A particle in a polyiamond of 20 triangles

▲A ▼B ▲C ▼D ▲E ▼F ▲G ··
▼H ▲I ▼J ▲K ▼L ▲M ▼N ▲O
·· ▼P ▲Q ▼R ▲S ▼T ·· ··

These equilateral triangles of side 1 are joined along their common edges. Bound the lowest eigenvalue λ₁ of the continuum −∇² with hard walls. Then enclose the next levels.

Bounds are rounded outwards (lower ones down, upper ones up), and the tabulated levels μ are rounded down. Gaps and ratios come from the printed bounds.

The area is 5√3, so Faber–Krahn gives λ₁ ≥ 2.097. Along the three lattice directions, chord lengths ℓ are at most (4, 3, 3) in C, D, E, I, J, K, L and M; (3, 3, 3) in P, Q, R, S and T; (4, 3, 2) in A, B, F, G, H and N. Each chord costs at least π²/ℓ², |∇ψ|² is 2/3 of the three squared derivatives' sum, and no triangle, listed or not, has a smaller Σ1/ℓ² than the first, so λ₁ ≥ (2π²/3)(1/16 + 1/9 + 1/9) ≥ 1.873.

Crouzeix–Raviart functions are linear on each triangle and match only at edge midpoints. Their lowest level μ obeys μu = 16u − 4s, where s sums u over the other edges of an edge's two triangles. By Collatz–Wielandt, the largest s/u for any positive u on the 24 inner edges bounds μ from below:

edge | u | s | s/u ≤
AB | 14 | 14 + 34 = 48 | 3.429
AH | 14 | 14 + 32 = 46 | 3.286
BC | 34 | 14 + 40 + 62 = 116 | 3.412
CD | 40 | 34 + 62 + 41 = 137 | 3.425
CJ | 62 | 34 + 40 + 60 + 79 = 213 | 3.436
DE | 41 | 40 + 36 + 65 = 141 | 3.440
EF | 36 | 41 + 65 + 18 = 124 | 3.445
EL | 65 | 41 + 36 + 81 + 66 = 224 | 3.447
FG | 18 | 36 + 24 = 60 | 3.334
GN | 24 | 18 + 43 + 20 = 81 | 3.375
HI | 32 | 14 + 60 + 33 = 107 | 3.344
IJ | 60 | 62 + 32 + 33 + 79 = 206 | 3.434
IP | 33 | 32 + 60 + 21 = 113 | 3.425
JK | 79 | 62 + 60 + 81 + 68 = 271 | 3.431
KL | 81 | 65 + 79 + 68 + 66 = 278 | 3.433
KR | 68 | 79 + 81 + 37 + 37 = 234 | 3.442
LM | 66 | 65 + 81 + 43 + 38 = 227 | 3.440
MN | 43 | 24 + 66 + 38 + 20 = 148 | 3.442
MT | 38 | 66 + 43 + 22 = 131 | 3.448
NO | 20 | 24 + 43 = 67 | 3.350
PQ | 21 | 33 + 37 = 70 | 3.334
QR | 37 | 68 + 21 + 37 = 126 | 3.406
RS | 37 | 68 + 37 + 22 = 127 | 3.433
ST | 22 | 38 + 37 = 75 | 3.410

So μ ≥ 16 − 4×131/38 = 42/19, from MT. Liu's bound 1/λ₁ ≤ 1/μ + (0.1893h)² allows for what such functions miss on triangles of side h. With h = 1 it gives λ₁ ≥ 2.048. From above, take a continuous piecewise linear ψ with these values on the lattice with h = 1/2, where dots lie on the wall:

     ·   ·   ·   ·   ·   ·   ·
   ·   4   8  10  10   8   5   ·
 ·   4  10  15  17  16  11   5   ·
   ·   7  14  19  19  15   8   3   ·
     ·   8  14  16  14   9   ·   ·   ·
       ·   6   9   9   6   ·
         ·   ·   ·   ·   ·

With Σψ² = 3693 and Σψψ′ = 9473 over neighbouring pairs, λ₁ ≤ 32(11079 − 9473)/(11079 + 9473) ≤ 2.501. On finer meshes, the same two methods give:

h | edges | μ | lower | upper | gap/upper | time
1/2 | 108 | 2.356 | 2.307 | 2.493 | 7.5% | 9 ms
1/4 | 456 | 2.382 | 2.369 | 2.421 | 2.1% | 20 ms
1/8 | 1872 | 2.3905 | 2.387 | 2.402 | 0.62% | 40 ms
1/16 | 7584 | 2.392902 | 2.3921 | 2.3960 | 0.16% | 0.6 s (also bounding λ₂ to λ₉)

The finest mesh also proves λ₂ ≥ ρ = 4.95. For a normalized trial state u of energy Λ < ρ and a field σ with div σ = −Λu, let η² = ∫|σ − ∇u|². Lehmann–Goerisch gives 1/λ₁ ≤ 1/Λ + ρη²/(Λ²(ρ − Λ)).

degree | triangles | η² | lower | upper Λ | gap/upper | time
2 | 80 | 0.00394 | 2.3896 | 2.3973 | 0.32% | 10 ms
4 | 80 | 0.000448 | 2.39336 | 2.39423 | 0.036% | 20 ms
2 | 116, graded | 0.00127 | 2.3927 | 2.3952 | 0.10% | 20 ms
4 | 152, graded | 2.8×10⁻⁶ | 2.3939338 | 2.3939393 | 0.00023% | 30 ms

With λ₆ ≥ 13.5 and five trial states of degree 4, the matrix form of the same bound gives:

level | Liu, h = 1/16 | lower | upper | upper over λ₁'s
2 | 4.950 | 4.95848 | 4.95851 | 2.07
3 | 6.849 | 6.85945 | 6.85947 | 2.87
4 | 8.864 | 8.88582 | 8.88591 | 3.71
5 | 10.12 | 10.1522 | 10.1523 | 4.24